Choosing moments to bound the energy of an eight-dot piece of the triangular lattice in the extended Hubbard model

The dots, with one orbital each, lie on a triangular grid:

 1   2       3
   4   5   6
     7       8

The 10 nearest-neighbour bonds are 1–2, 4–5–6, 1–4, 2–4, 2–5, 3–6, 4–7, 5–7 and 6–8. The Hamiltonian is H = −t Σ hᵢⱼ + U Σ nᵢ↑nᵢ↓ + Σ Vᵢⱼnᵢnⱼ, where hᵢⱼ = Σσ (c†ᵢσ cⱼσ + h.c.) hops along a bond. Here t = 1 and U = 8, so energies are in units of t. The last sum has each pair of dots once. At r spacings apart, Vᵢⱼ is 2/r rounded to 0.01.

E₀ is the lowest energy of this finite lattice model with eight electrons. Which of 11 families of constraints raise a lower bound on it most?

Bounds are rounded outwards (lower ones down, upper ones up). Unless stated otherwise, gaps and percentages come from the printed numbers.

The one-electron levels are −3.0374, −1.5405, −0.5753, 0, 0.4039, 1.2026, 1.4808 and 2.0659, so eight free electrons close a shell below a gap of 0.4039, at a total of −10.31. With the interaction, the best determinant found, which breaks spin symmetry with |n↑ − n↓| up to 0.92, gives E₀ ≤ 34.266, and a Lanczos vector of spin 1 over 4900 determinants gives E₀ ≤ 33.544. Their difference, 0.722, serves as the correlation energy.

A ground state makes the matrix ⟨A†B⟩ positive semidefinite for A, B in any list of operators, and has ⟨A†(Σnᵢ − 8)⟩ = 0, so the least ⟨H⟩ under these conditions is a lower bound. The first list has 1, cᵢσ, nᵢ, nᵢ↑nᵢ↓, cᵢ↑cᵢ↓, the spins Sᵢ and their adjoints. Averaging over spin rotations leaves 212 unknown moments, and the bound is 27.322. No state has the optimal moments found. They make dot 6 empty, single and double with probabilities p₀ = 0.000, p₁ = 1.000 and p₂ = 0.000, for which Cauchy–Schwarz limits √(⟨h₃₆⟩² + ⟨h₅₆⟩² + ⟨h₆₈⟩²) to √(8p₁)(√p₀ + √p₂) = 0.00, yet they have √(1.273² + 0.811² + 1.273²) = 1.97.

At dot 2 the equations of motion are
  [c₂↑, H] = −c₁↑ − c₄↑ − c₅↑ + 8n₂↓c₂↑ + φc₂↑,
  [n₂↓c₂↑, H] = 8n₂↓c₂↑ + φn₂↓c₂↑ − (n₂↓c₁↑ − S⁻₂c₁↓ + c†₁↓c₂↑c₂↓) − (n₂↓c₄↑ − S⁻₂c₄↓ + c†₄↓c₂↑c₂↓) − (n₂↓c₅↑ − S⁻₂c₅↓ + c†₅↓c₂↑c₂↓),
where φ = 2n₁ + 2n₄ + 2n₅ + 1.15n₆ + … is the potential of the other dots.
They suggest some of these 11 candidates, each taken together with adjoints, spin-rotated images and i ↔ j:
- Hubbard operators: nᵢ↓cᵢ↑ on the 8 dots
- bond hops: c†ᵢσ cⱼσ′ on the 10 bonds
- bond pairs: cᵢσ cⱼσ′ on the 10 bonds
- spin-dressed electrons: Sᶻᵢcⱼ↑ + S⁻ᵢcⱼ↓ on the 10 bonds
- charge-dressed electrons: nᵢcⱼ↑ on the 10 bonds
- pair-dressed holes: c†ⱼ↓cᵢ↑cᵢ↓ on the 10 bonds
- spin-dressed Hubbard operators: Sᶻᵢ(nⱼ↓ − ½)cⱼ↑ + S⁻ᵢ(nⱼ↑ − ½)cⱼ↓ on the 10 bonds
- distant pair dressings: c†ₖ↓cᵢ↑cᵢ↓ on the 9 pairs i, k two bonds apart
- distant hops: c†ᵢσ cₖσ′ on the 9 pairs i, k two bonds apart
- three-site density matrices: ρ ⪰ 0 on the 14 connected triples
- stationarity conditions: ⟨[H, A†B]⟩ = 0, true of any eigenstate, for A and B of the form cᵢ↑ or nᵢ↓cᵢ↑

Each round tries every candidate left. The table gives the share of the remaining gap that it closes, and the best is kept. A row ends when its family is kept. We stop after six rounds. Figures for sets whose bounds aren't printed use unrounded values.

candidate | round 1 | round 2 | round 3 | round 4 | round 5 | round 6
Hubbard operators | 71% | 18% | 19% | 32%
bond hops | 77%
bond pairs | 56% | 20% | 4% | 6% | 2% | 0.4%
spin-dressed electrons | 0% | 19% | 25%
charge-dressed electrons | 51% | 3% | <0.1% | 6% | 13% | 13%
pair-dressed holes | 43% | 2% | 0% | 11% | 14% | 8%
spin-dressed Hubbard operators | 0% | 0% | 3% | 24% | 32%
distant pair dressings | 8% | 0% | 0% | 3% | 4% | 4%
distant hops | 11% | 24% | 12% | 10% | 5% | 3%
three-site density matrices | 75% | 48%
stationarity conditions | 0% | 1% | 1% | 0.3% | 0.3% | 0.3%

round | added | moments | largest block | seconds for the kept set | E₀ ≥ | gap/correlation energy
1 | bond hops | 550 | 36 | 0.2 | 32.113 | 198%
2 | three-site density matrices | 1404 | 36 | 1.8 | 32.793 | 104%
3 | spin-dressed electrons | 1562 | 36 | 3.0 | 32.984 | 78%
4 | Hubbard operators | 1647 | 36 | 2.6 | 33.162 | 53%
5 | spin-dressed Hubbard operators | 2063 | 56 | 5.5 | 33.283 | 36%
6 | charge-dressed electrons | 2667 | 76 | 13 | 33.317 | 31%

The spin-dressed electrons work together with the bond hops: they raise the bound by under 0.001 in round 1, but by 0.266 in round 2. Once the bond hops are in, the gain from three-site density matrices falls from 4.667 to 0.680. Leaving one family out of the final set multiplies its gap by 1.12 (bond hops), 1.73 (three-site density matrices), 1.81 (spin-dressed electrons), 1.81 (Hubbard operators), 1.47 (spin-dressed Hubbard operators) and 1.15 (charge-dressed electrons).

Here are some uncertified moments of the optima found, beside the trial state's. Some spin correlations are left out.

moment | round 1 | round 2 | round 6 | trial state
⟨n₁⟩ | 1.094 | 1.101 | 1.102 | 1.109
⟨n₂⟩ | 0.960 | 0.966 | 0.975 | 0.990
⟨n₃⟩ | 1.115 | 1.094 | 1.067 | 1.059
⟨n₄⟩ | 0.879 | 0.902 | 0.923 | 0.924
⟨n₅⟩ | 0.828 | 0.853 | 0.870 | 0.871
⟨n₁↑n₁↓⟩ | 0.120 | 0.129 | 0.131 | 0.142
⟨n₂↑n₂↓⟩ | 0.045 | 0.059 | 0.063 | 0.060
⟨n₃↑n₃↓⟩ | 0.125 | 0.108 | 0.082 | 0.075
⟨n₄↑n₄↓⟩ | 0.034 | 0.050 | 0.061 | 0.061
⟨n₅↑n₅↓⟩ | 0.024 | 0.041 | 0.048 | 0.044
⟨h₁₂⟩ | 0.749 | 0.747 | 0.724 | 0.732
⟨h₁₄⟩ | 0.793 | 0.736 | 0.768 | 0.869
⟨h₂₄⟩ | 0.570 | 0.463 | 0.401 | 0.264
⟨h₂₅⟩ | 0.726 | 0.793 | 0.635 | 0.490
⟨h₃₆⟩ | 0.958 | 0.893 | 0.827 | 0.838
⟨S₁·S₂⟩ | – | −0.283 | −0.262 | −0.251
⟨S₁·S₄⟩ | – | −0.218 | −0.257 | −0.299
⟨S₂·S₄⟩ | – | −0.062 | −0.038 | 0.055
⟨S₂·S₅⟩ | – | −0.283 | −0.194 | −0.027

The mean occupations per one-electron orbital, each rounded on its own, are:

level | round 1 | round 2 | round 6 | trial state
−3.0374 | 1.734 | 1.856 | 1.782 | 1.730
−1.5405 | 1.775 | 1.752 | 1.682 | 1.659
−0.5753 | 1.648 | 1.431 | 1.483 | 1.524
0.0000 | 1.372 | 1.094 | 1.015 | 1.000
0.4039 | 0.916 | 0.969 | 0.942 | 0.943
1.2026 | 0.234 | 0.328 | 0.428 | 0.445
1.4808 | 0.226 | 0.390 | 0.425 | 0.435
2.0659 | 0.096 | 0.179 | 0.242 | 0.263

With the multipliers checked in interval arithmetic, the families kept give 33.317 ≤ E₀ ≤ 33.544. For other values of U, here is the bracket with the first list and Hubbard operators, and the share of it that one more family closes.

U | 1 | 2 | 4 | 16
E₀ ≤ | 20.036 | 22.924 | 27.873 | 35.537
E₀ ≥ | 19.318 | 22.202 | 26.977 | 34.379
bond hops | 90% | 91% | 72% | 30%
bond pairs | 59% | 58% | 19% | 4%
spin-dressed electrons | 7% | 3% | 15% | 68%
charge-dressed electrons | 85% | 84% | 68% | 23%
pair-dressed holes | 5% | 2% | 6% | 6%
spin-dressed Hubbard operators | 3% | 1% | 5% | 56%
distant pair dressings | 15% | 11% | 6% | 1%
distant hops | 57% | 52% | 17% | 0.1%
three-site density matrices | 73% | 67% | 60% | 57%
stationarity conditions | 0% | 0% | 0% | 0%